The dipole moment μ_z of acenaphthene from density matrices under an energy cap

Acenaphthene, C₁₂H₁₀, has the SMILES c1cc2CCc3cccc(c1)c23, whose order numbers its heavy atoms. Its heavy atoms are held planar, with these (x, y, z) in Å and their images under x → −x and y → −y: C1 (0, 2.43, −1.32), C2 (0, 2.40, 0.10), C3 (0, 1.18, 0.74), C4 (0, 0.78, 2.21), C9 (0, −1.28, −2.09), C10 (0, 0, −1.46), C12 (0, 0, −0.05), H on C4 (0.88, 1.18, 2.73). The other hydrogens lie on the outer bisectors, with C–H = 1.09 Å. π means odd in x. Ĥ is the Coulomb Hamiltonian of 8 of its 14 valence π electrons (74 electrons in all are frozen) in 8 orbitals: π₄² π₅² π₆² π₇² of Hartree–Fock (RHF) in 6-31G, and the lowest 4 of the 7 virtual π combinations closest to the STO-3G space. Its rounded integrals define a finite-basis problem, not the continuum one. Energies are in mEh, with totals counted from E(RHF) = −460.092 Eh. The Fock levels are π₄ −432 (18% each on C1 and C8), π₅ −370, π₆ −315 (22% on C12), π₇ −272 (18% each on C11 and C9), π₈ 175 (18% each on C3 and C6), π₉ 218 (22% on C10), π₁₀ 287 and π₁₁ 374. Percentages are uncertified weights of orbitals on atoms and, below, of vectors in excitations i → a of the RHF determinant (only the largest are listed).

ψ is the lowest of 900 ¹A₁ states (in C₂v), and A is the dipole moment μ_z, Σqz over all charges q, about the centre of nuclear charge (in D). Operators are projected on these states. Enclose ⟨A⟩ in ψ by semidefinite programs over the 580 elements of the one- and two-electron density matrices, given the electron number N, the spin S and an upper bound U on the energy. Bounds are rounded outwards. Widths are taken from the printed bounds; other table entries, intermediate steps and diagnostics use unrounded values.

The one-electron matrix of A has the rounded eigenvalues −5.37, −1.65, −1.57, −0.87, 5.36, 5.57, 5.95, 9.35, and the frozen electrons add −15.41. Filling the unrounded ones from either end with 4 pairs gives A₋ = −34.4 ≤ A ≤ A₊ = 37.1. Shell by shell, RHF gives −15.410 (frozen electrons) + 2×1.676 (π₄) + 2×1.918 (π₅) + 2×2.460 (π₆) + 2×2.118 (π₇) ≈ 0.93. Every state has ⟨O†O⟩ ≥ 0 for O ~ aa (D), a†a† (Q) and a†a (G), and ⟨O†O + OO†⟩ ≥ 0 for aaa (T1) and a†aa (T2). For O ~ a†a that keep its spin and spatial symmetry, the eigenstate ψ also obeys 12 Brillouin equations ⟨[Ĥ, O]⟩ = 0 (B) and, being the lowest, stability, ⟨[O†, [Ĥ, O]]⟩ ≥ 0 (St). So ⟨A⟩ lies between the extremes of A over all density matrices that pass these tests and have ⟨Ĥ⟩ ≤ U; no gap is needed. With U = −71.70, from full CI, verified dual solutions give these intervals, whose widths are in units of 0.0988, the distance from RHF's 0.9350 to the uncertified true 0.8362:
conditions | largest block | seconds | energy ≥ | ⟨A⟩ | width
D and occupations ≤ 2 | 20 | 0.36 | −1710 | [−33.1, 36.6] | 710
DQ | 20 | 0.41 | −537 | [−8.5, 10.9] | 200
DQG | 32 | 1.1 | −84 | [−1.7, 3.4] | 52
DQG + B | 32 | 0.82 | −84 | [0.0, 1.7] | 17
DQG + T1 + T2 | 256 | 32 | −72.21 | [0.3, 1.4] | 11
DQG + T1 + T2 + B | 256 | 29 | −72.21 | [0.72, 0.96] | 2.4

B removes 67% of the DQG width. It cannot raise the energy bound, since the relaxed set is closed under orbital rotations. T1 and T2 take the distance from that bound to U from 12.3 to 0.51, for which a square-root law predicts a width of 5.1×√(0.51/12.3) ≈ 1.0; it is 1.1. Keeping occupations between 0 and 2, DQG + B gives [−0.3, 2.0] without D, [−0.2, 1.9] without Q and [−6.0, 8.6] without G.

On states of this N and S, with the squares O†O sorted by O's spin, the DQG certificates read, with rounded multipliers, A + 1.7 ⪰ 0.100(U − Ĥ) + squares, whose mean in ψ includes 55% from singlet G, 19% from triplet G and 11% from singlet D; and 3.4 − A ⪰ 0.103(U − Ĥ) + squares, whose mean in ψ includes 54% from singlet G, 19% from triplet G and 12% from singlet D. DQG's extreme one-electron density matrices (uncertified) differ most in:
element | of A | at the minimum | in ψ | at the maximum
π₇–π₈ | 3.84 | −0.153 | −0.017 | 0.133
π₆–π₉ | 3.41 | −0.092 | 0.009 | 0.101
π₅–π₁₀ | 3.45 | −0.094 | −0.003 | 0.083
π₄–π₈ | 0.18 | −0.002 | 0.007 | 0.021
The minimum has |⟨[Ĥ, O]⟩| = 140 for the rotation of π₇ into π₈, and a violated doublet T2 condition, led by a†(π₈) a(π₁₁) a(π₇). The maximum has |⟨[Ĥ, O]⟩| = 140 for the rotation of π₇ into π₈, and a violated doublet T2 condition, led by a†(π₈) a(π₁₁) a(π₇).

Looser caps give these intervals, beside the extremes over genuine states under the same cap:
cap U | all ¹A₁ states (uncertified) | DQG | DQG + B | DQG + B + St
none | – | [−34.4, 37.1] | [−26.7, 30.0] | [−13.6, 16.2]
0 (RHF) | [−5.1, 7.0] | [−5.7, 7.5] | [−1.6, 3.5] | [−1.6, 3.5]
−66.6 (CISD) | [−0.7, 2.4] | [−2.1, 3.8] | [−0.1, 1.8] | [−0.1, 1.8]
−71.70 (full CI) | [0.803, 0.869] | [−1.7, 3.4] | [0.0, 1.7] | [0.0, 1.7]

Under the RHF and CISD caps, DQG + B gives a narrower interval than perfect knowledge of which density matrices belong to states would. With no cap, B and St leave 42% of DQG's interval, and B alone 79%. Every interval contains the RHF value, 0.935, so the direction of the correlation shift is not decided. ⟨A⟩ is positive, as DQG + T1 + T2 is the first to prove.